Contact forces on a line: energy bounds for ABCD with masses 2 : 3 : 1 : 6

Particles on a continuous line, at zero total momentum, have H = Σpᵢ²/2mᵢ − Σgᵢⱼ δ(xᵢ − xⱼ), with ħ = 1, masses m_A = 2, m_B = 3, m_C = 1 and m_D = 6, and couplings g_AB = 2, g_AC = 1, g_AD = 1, g_BC = 1, g_BD = 3 and g_CD = 3. Bound the bottom E of the spectrum of ABCD, and test its stability.

Bounds given as decimals are rounded outwards (lower ones down, upper ones up), and decimal values of ε down. Percentages come from the printed numbers.

Pairs. If the kinetic energy is shared out as Σaᵢⱼpᵢⱼ², with pᵢⱼ conjugate to xᵢ − xⱼ, each attractive pair contributes at least −g²/4a. With μ the reduced mass, the naive a = 1/(6μ) drops the pairs' overall motion, and Hall and Post's a = (mᵢ + mⱼ)/(2μΣm) does not. Their optimized version also mixes spectators' momenta into each pᵢⱼ (particles are numbered alphabetically). Percentages are gaps to the best upper bound, relative to its size.
The attractive pairs AB, AC, AD, BC, BD and CD get a = (5/36, 1/4, 1/9, 2/9, 1/12, 7/36) and E ≥ −36/5 − 1 − 9/4 − 9/8 − 27 − 81/7 ≥ −50.15 (121%), or a = (25/144, 3/16, 2/9, 2/9, 3/16, 49/144) and E ≥ −144/25 − 4/3 − 9/8 − 9/8 − 12 − 324/49 ≥ −27.96 (23%). With p₁₂ = (p₁ − p₂)/2 − (4/19)p₃ − (31/114)p₄, p₁₃ = (p₁ − p₃)/2 + (1/8)p₂ + (7/72)p₄, p₁₄ = (p₁ − p₄)/2 − (17/54)p₂ − (11/36)p₃, p₂₃ = (p₂ − p₃)/2 + (17/56)p₁ + (13/42)p₄, p₂₄ = (p₂ − p₄)/2 − (3/46)p₁ − (9/46)p₃ and p₃₄ = (p₃ − p₄)/2 − (9/25)p₁ − (61/150)p₂, the shares can be a = (0.24095, 0.15787, 0.11360, 0.13907, 0.22483, 0.40985), rounded down, and E ≥ −25.23 (11%).

Orderings. Cut space into the orderings of the particles, and split each contact's g into shares y and y′ for the two orderings that meet there. In one ordering, give the particles numbers u that step up by y from left to right. Completing the squares |∂ᵢΨ + 2mᵢuᵢΨ|², with Σmu shifted to 0, absorbs those shares and leaves the energy ε = −2[Σmu² − (Σmu)²/Σm], so E ≥ min ε. One choice is y = g/2. Another is Barta's, 2mᵢuᵢ = −∂ᵢ ln ψ for ψ = exp(−Σκᵢⱼ|xᵢ − xⱼ|) with κ = μg, and then ε is ψ's local energy. Mirror images are counted together.
Here κ = 12/5 (AB), 2/3 (AC), 3/2 (AD), 3/4 (BC), 6 (BD) and 18/7 (CD).
ordering | ε for y = g/2 | 2mu from ψ | its ε
ABCD | −273/8 | −137/30, −87/20, −97/84, 141/14 | −17.49
ABDC | −97/3 | −137/30, −87/20, 69/14, 335/84 | −18.35
ACBD | −587/24 | −137/30, −223/84, −57/20, 141/14 | −18.55
ACDB | −203/6 | −137/30, −223/84, −27/14, 183/20 | −23.01
ADBC | −419/24 | −137/30, −99/14, 153/20, 335/84 | −27.09
ADCB | −539/24 | −137/30, −99/14, 209/84, 183/20 | −26.43
BACD | −947/24 | −183/20, 7/30, −97/84, 141/14 | −23.09
BADC | −49/3 | −183/20, 7/30, 69/14, 335/84 | −23.95
BCAD | −227/24 | −183/20, −209/84, 47/30, 141/14 | −26.12
BDAC | −371/24 | −183/20, 27/14, 97/30, 335/84 | −24.83
CABD | −731/24 | −335/84, −97/30, −57/20, 141/14 | −20.38
CBAD | −105/8 | −335/84, −153/20, 47/30, 141/14 | −26.78
Halving is limited by BACD, where u = (0, 1, 3/2, 3) and E ≥ −2[233/4 − (43/2)²/12] = −947/24 (74%). Barta's choice is limited by ADBC, and gives E ≥ −27.09 (20%).

Best shares. Maximizing min ε, with y + y′ ≥ g at each contact, is a convex problem, whose solution is rounded here. The last column compares its multipliers with the orderings' probabilities in the best one-term trial state, each rounded so that they add up to 1.
ordering | y | ε | probability
ABCD | 0.642, 0.222, 1.488 | −22.74 | 0.054 / 0.062
ABDC | 0.512, 1.344, 1.512 | −22.72 | 0.149 / 0.159
ACBD | 0.007, 0.778, 1.475 | −22.74 | 0.069 / 0.078
ACDB | −0.157, 1.321, 1.525 | −22.73 | 0.089 / 0.088
ADBC | 0.573, 1.656, 0.73 | −22.74 | 0.146 / 0.136
ADCB | 0.547, 1.679, 0.27 | −22.74 | 0.064 / 0.060
BACD | 1.358, −0.451, 1.433 | −22.74 | 0.034 / 0.033
BADC | 1.488, 0.388, 1.567 | −22.73 | 0.090 / 0.086
BCAD | 0.318, 1.451, 0.453 | −22.73 | 0.029 / 0.029
BDAC | 1.609, 0.612, 1.157 | −22.73 | 0.115 / 0.108
CABD | 0.993, 0.484, 1.391 | −22.72 | 0.093 / 0.096
CBAD | 0.682, 1.516, 0.427 | −22.73 | 0.068 / 0.065
So E ≥ −22.74, and with six decimals in y, E ≥ −22.727 (0.31%, 0.09 s).

Upper bounds. The state exp(−Σ c × gap between neighbours) is continuous if each rate c depends only on the two groups that the gap separates, and an ordering then has weight Π1/c, as does its mirror image.
Barta's ψ has c = 137/30 (A|BCD), 183/20 (B|ACD), 335/84 (C|ABD), 141/14 (D|ABC), 107/12 (AB|CD), 1011/140 (AC|BD) and 1222/105 (AD|BC), and the weighted mean of its unrounded ε gives E ≤ −22.52. Rates (4.8, 8.9, 3.9, 10, 9.4, 7.5, 11) give −22.588, and a sum of six such terms gives −22.657 (3.8 s).

Result. The same method bounds the fragments, whose energies are the break-up thresholds. For the whole cluster, −22.727 ≤ E ≤ −22.657. The thresholds obey E(BCD) ≥ −15.111, E(ABD) ≥ −14.526, E(BD) + E(AC) ≥ −9.334 and E(CD) + E(AB) ≥ −6.258, and the rest are no lower than the last, so ABCD is stable by at least 7.5.